Glauber dynamics of a lattice gas on the breathing kagome lattice

Every site of the breathing kagome lattice (each site has 2 up-triangle bonds and 2 down-triangle bonds) has a particle (●) or none (○). A configuration's weight has a factor 3/2 per up-triangle bond with both ends occupied, 1/4 per down-triangle bond with both ends occupied and 2 per particle. At rate 1 each site is redrawn given the rest. Bound the generator's least nonzero decay rate Δ, for all large periodic systems whose sides are multiples of 6 cells.

All bounds and ranges are rounded outwards (lower limits down, upper ones up). The percentage width comes from the printed bounds.

Dobrushin's bound. A one-site difference between two coupled copies heals at rate 1. It spreads to a neighbour no faster than its influence, the total variation by which it changes that neighbour's law. So Δ ≥ 1 − Σ influence. Throughout, outside neighbours are treated as independent, even if shared or adjacent, which only adds cases. A site's law, as one neighbour (the partner) changes, with one row for each value of its odds:
other neighbours | odds ●:○ without the partner | P(●) if the partner is ●, ○ | influence
up-triangle bond:
up-triangle ●, down-triangle ●● | 3:16 | 9/41, 3/19 | 48/779
up-triangle ●, down-triangle ●○ | 3:4 | 9/17, 3/7 | 12/119
up-triangle ●, down-triangle ○○ | 3:1 | 9/11, 3/4 | 3/44
up-triangle ○, down-triangle ●● | 1:8 | 3/19, 1/9 | 8/171
up-triangle ○, down-triangle ●○ | 1:2 | 3/7, 1/3 | 2/21
up-triangle ○, down-triangle ○○ | 2:1 | 3/4, 2/3 | 1/12
down-triangle bond:
up-triangle ●●, down-triangle ● | 9:8 | 9/41, 9/17 | 216/697
up-triangle ●●, down-triangle ○ | 9:2 | 9/17, 9/11 | 54/187
up-triangle ●○, down-triangle ● | 3:4 | 3/19, 3/7 | 36/133
up-triangle ●○, down-triangle ○ | 3:1 | 3/7, 3/4 | 9/28
up-triangle ○○, down-triangle ● | 1:2 | 1/9, 1/3 | 2/9
up-triangle ○○, down-triangle ○ | 2:1 | 1/3, 2/3 | 1/3
Here 1 − (2·12/119 + 2·1/3) gives Δ ≥ 47/357.

Pairs. Minus the generator is a sum H of projectors hₓ = 1 − (conditional average over site x), which commute unless adjacent, so H² ≥ H + Σ{h,h′} over bonds. Also {h,h′} ≥ −c(h + h′), with c the two sites' maximal correlation given the rest. The largest distinct values:
bond | their odds without each other | joint weights | c²
up-triangle | 3:4, 3:4 | [[27,24], [24,32]] | 288²/(51·56·51·56) = 144/14161
down-triangle | 2:1, 2:1 | [[1,2], [2,1]] | 3²/(3·3·3·3) = 1/9
So the largest c on each bond equals the largest influence, and this gains nothing on Dobrushin.

The coefficient of h may depend on the other sites, which h leaves alone. An exact check shows {h,h′} + ah + a′h′ ≥ 0 with these a, listed by the site's odds without its partner, for partner ●, ○:
down-triangle bond: 9:8 → 0.333, 0.31; 9:2 → 0.278, 0.322; 3:4 → 0.335, 0.253; 3:1 → 0.329, 0.31; 1:2 → 0.34, 0.203; 2:1 → 0.371, 0.296
up-triangle bond: 3:16 → 0.055, 0.064; 3:4 → 0.095, 0.108; 3:1 → 0.066, 0.076; 1:8 → 0.042, 0.049; 2:1 → 0.08, 0.092; 1:2 → 0.087, 0.101
Over its bonds, a site's a add up, for example, to 2·0.333 + 2·0.055 = 0.776 amid up-triangle ●●, down-triangle ●●; 0.31 + 0.278 + 2·0.095 = 0.778 amid up-triangle ●●, down-triangle ●○; 2·0.335 + 0.064 + 0.042 = 0.776 amid up-triangle ●○, down-triangle ●●; 0.253 + 0.329 + 0.108 + 0.087 = 0.777 amid up-triangle ●○, down-triangle ●○; 2·0.31 + 0.076 + 0.08 = 0.776 amid up-triangle ●○, down-triangle ○○; 0.203 + 0.371 + 2·0.101 = 0.776 amid up-triangle ○○, down-triangle ●○; 2·0.296 + 2·0.092 = 0.776 amid up-triangle ○○, down-triangle ○○. The largest possible sum is 0.778, so Δ ≥ 0.222.

Clusters. A semidefinite program shares the products in H² among the bonds and the connected sets of k sites, so that each set's Σb{h,h′} + Σah is ≥ 0 for every boundary. Then Δ ≥ 1 − Σa, summed over the sets that contain a site.
k | shapes | boundary cases | Δ ≥ (each a constant) | Δ ≥ (each a depends on the neighbours) | unknowns in the latter | seconds
2 | 2 | 42 | 0.131 | 0.224 | 24 | 0.04
3 | 3 | 206 | 0.502 | 0.519 | 87 | 0.5
4 | 4 | 786 | 0.512 | 0.522 | 168 | 9
Without the positive products of non-neighbours, k = 4 gives 0.521.

Upper bound. Δ ≤ ⟨H²⟩/⟨H⟩ for any test function. Take Σεₓuₓ, with u = 1, 0 on ●, ○ and ε having phases in multiples of π/3 whose differences have mean cosine 1 on up-triangle bonds and −1/2 on down-triangle bonds (averaging over the pattern's symmetric images gives every such bond that mean). With dₓ = hₓuₓ, the ratio is 1 + 2Σ_bonds Re(ε*ε′)⟨dd′⟩/Σ_sites |ε|²⟨d²⟩. Each average lies between its extremes over all boundary conditions of a surrounding patch:
patch | ⟨d²⟩ | ⟨dd′⟩ up-triangle | ⟨dd′⟩ down-triangle | Δ ≤
7 sites (0.02 s) | 0.199 to 0.214 | −0.0186 to −0.0164 | 0.0562 to 0.0636 | 0.585
10 sites (0.02 s) | 0.204 to 0.212 | −0.0183 to −0.0171 | 0.057 to 0.0634 | 0.570
14 sites (0.03 s) | 0.206 to 0.211 | −0.0183 to −0.0174 | 0.0588 to 0.0629 | 0.557
20 sites (0.6 s) | 0.207 to 0.211 | −0.0182 to −0.0177 | 0.0603 to 0.0623 | 0.547
Per cell, the last is 1 + (−6·0.0177 − 3·0.0603)/(3·0.211). So 0.522 ≤ Δ ≤ 0.547, a width of 4.6% of the upper bound.